An organic radical with 8 nuclei, in a field

An electron spin 1/2 has H = 300 Sᶻ + Σ A S·I (model values, MHz) with 1 × ³¹P (I = 1/2, A = 40), 1 × ¹H (I = 1/2, A = 4), 2 × ¹H (I = 1/2, A = −12) and 4 × ¹H (I = 1/2, A = −15). Bound the lowest energy E at M = Sᶻ + Σ Iᶻ = −1/2 and 5/2.

Bounds are rounded outwards (lower ones down, upper ones up), and the pieces' minima and the coefficients in Hψ/ψ are rounded down. Gains and percentages come from the printed bounds.

A star of bonds has no sign problem, so by Perron–Frobenius each group's total spin K is maximal in the lowest state, K = (1/2, 1/2, 1, 2). Give each a piece A S·K + βSᶻ − μm, with m = Sᶻ + Kᶻ. These sum to H − μM if Σβ = 300 + 3μ, and then E ≥ μM + the sum of their minima. Their lower Breit–Rabi levels are −A/4 − μm − ½√(A²(K+½)² + 2Aβm + β²), or AK/2 ± β/2 − μm in the stretched states m = ±(K+½). With μ = 0, β = (272, 28, 0, 0) gives E ≥ −147.463 − 15.143 − 6.000 − 15.000 = −183.606 at every M.

Barta's bound is E ≥ min Hψ/ψ for any ψ > 0, with the off-diagonal elements made negative. View a group as 2K qubits with n up, and take ψ = Π zⁿ. To the diagonal energy, flip-flops add −Σ|A|z(2K − n)/2 with the electron up, and −Σ|A|n/(2z) with it down.

M = −1/2. The basis state Sᶻ = −1/2, Kᶻ = (1/2, 1/2, 1, −2) gives E ≤ −(300 + 40×1/2 + 4×1/2 − 12×1 + 15×2)/2 = −170. With μ = 5.8 the minima are:
  A = 40, β = 149, at m = 0: −10 − ½√(40² + 149²) ≥ −87.138
  A = 4, β = 15.4, at m = 0: −1 − ½√(4² + 15.4²) ≥ −8.956
  A = −12, β = 64, at m = 1/2: 3 − 2.9 − ½√(18² − 768 + 64²) ≥ −30.116
  A = −15, β = 89, at m = −3/2: 3.75 + 8.7 − ½√(37.5² + 4005 + 89²) ≥ −45.283
So E ≥ −87.138 − 8.956 − 30.116 − 45.283 − 2.9 = −174.393. With z = (8.5, 8.5, 8.2, 3.4), Hψ/ψ is at least:
  electron up, Σn = 3: −227.4 + 190n₁ + 19n₂ + 43.2n₃ + 18n₄, least at (0, 0, 0, 3): −173.4
  electron down, Σn = 4: −160 − 22.353n₁ − 2.236n₂ + 5.268n₃ + 5.294n₄, least at (1, 1, 2, 0): −174.053
So E ≥ −174.053 by Barta. Diagonalizing 23 states certifies [−171.6603, −171.6602], with ⟨Kᶻ⟩ ≈ (0.49, 0.50, 0.83, −1.83).

M = 5/2. The basis state Sᶻ = −1/2, Kᶻ = (1/2, 1/2, 1, 1) gives E ≤ −(300 + 40×1/2 + 4×1/2 − 12×1 − 15×1)/2 = −147.5. With μ = 8 the minima are:
  A = 40, β = 127, at m = 0: −10 − ½√(40² + 127²) ≥ −76.576
  A = 4, β = 13, at m = 0: −1 − ½√(4² + 13²) ≥ −7.801
  A = −12, β = 60, at m = 1/2: 3 − 4 − ½√(18² − 720 + 60²) ≥ −29.302
  A = −15, β = 124, at m = 1/2: 3.75 − 4 − ½√(37.5² − 1860 + 124²) ≥ −61.329
So E ≥ −76.576 − 7.801 − 29.302 − 61.329 + 20 = −155.008. With z = (7.8, 57, 20, 16), Hψ/ψ is at least:
  electron up, Σn = 6: −830 + 176n₁ + 116n₂ + 114n₃ + 112.5n₄, least at (0, 0, 2, 4): −152
  electron down, Σn = 7: −160 − 22.565n₁ − 2.036n₂ + 5.7n₃ + 7.031n₄, least at (1, 1, 2, 3): −152.108
So E ≥ −152.108 by Barta. Diagonalizing 12 states certifies [−150.4341, −150.4340], with ⟨Kᶻ⟩ ≈ (0.49, 0.50, 0.95, 1.05).

Each bound's distance from the upper end of E's enclosure, relative to that end's gain below the basis state. The last two bounds optimize a log ψ that is quadratic in the n's:
M | gain | pieces | Barta | quadratic, lower | quadratic, upper
−1/2 | 1.6602 | 165% | 144% | −171.702 (2.5%) | −171.6586 (0.096%)
5/2 | 2.934 | 156% | 57% | −150.4341 (<0.01%) | −150.4340 (<0.01%)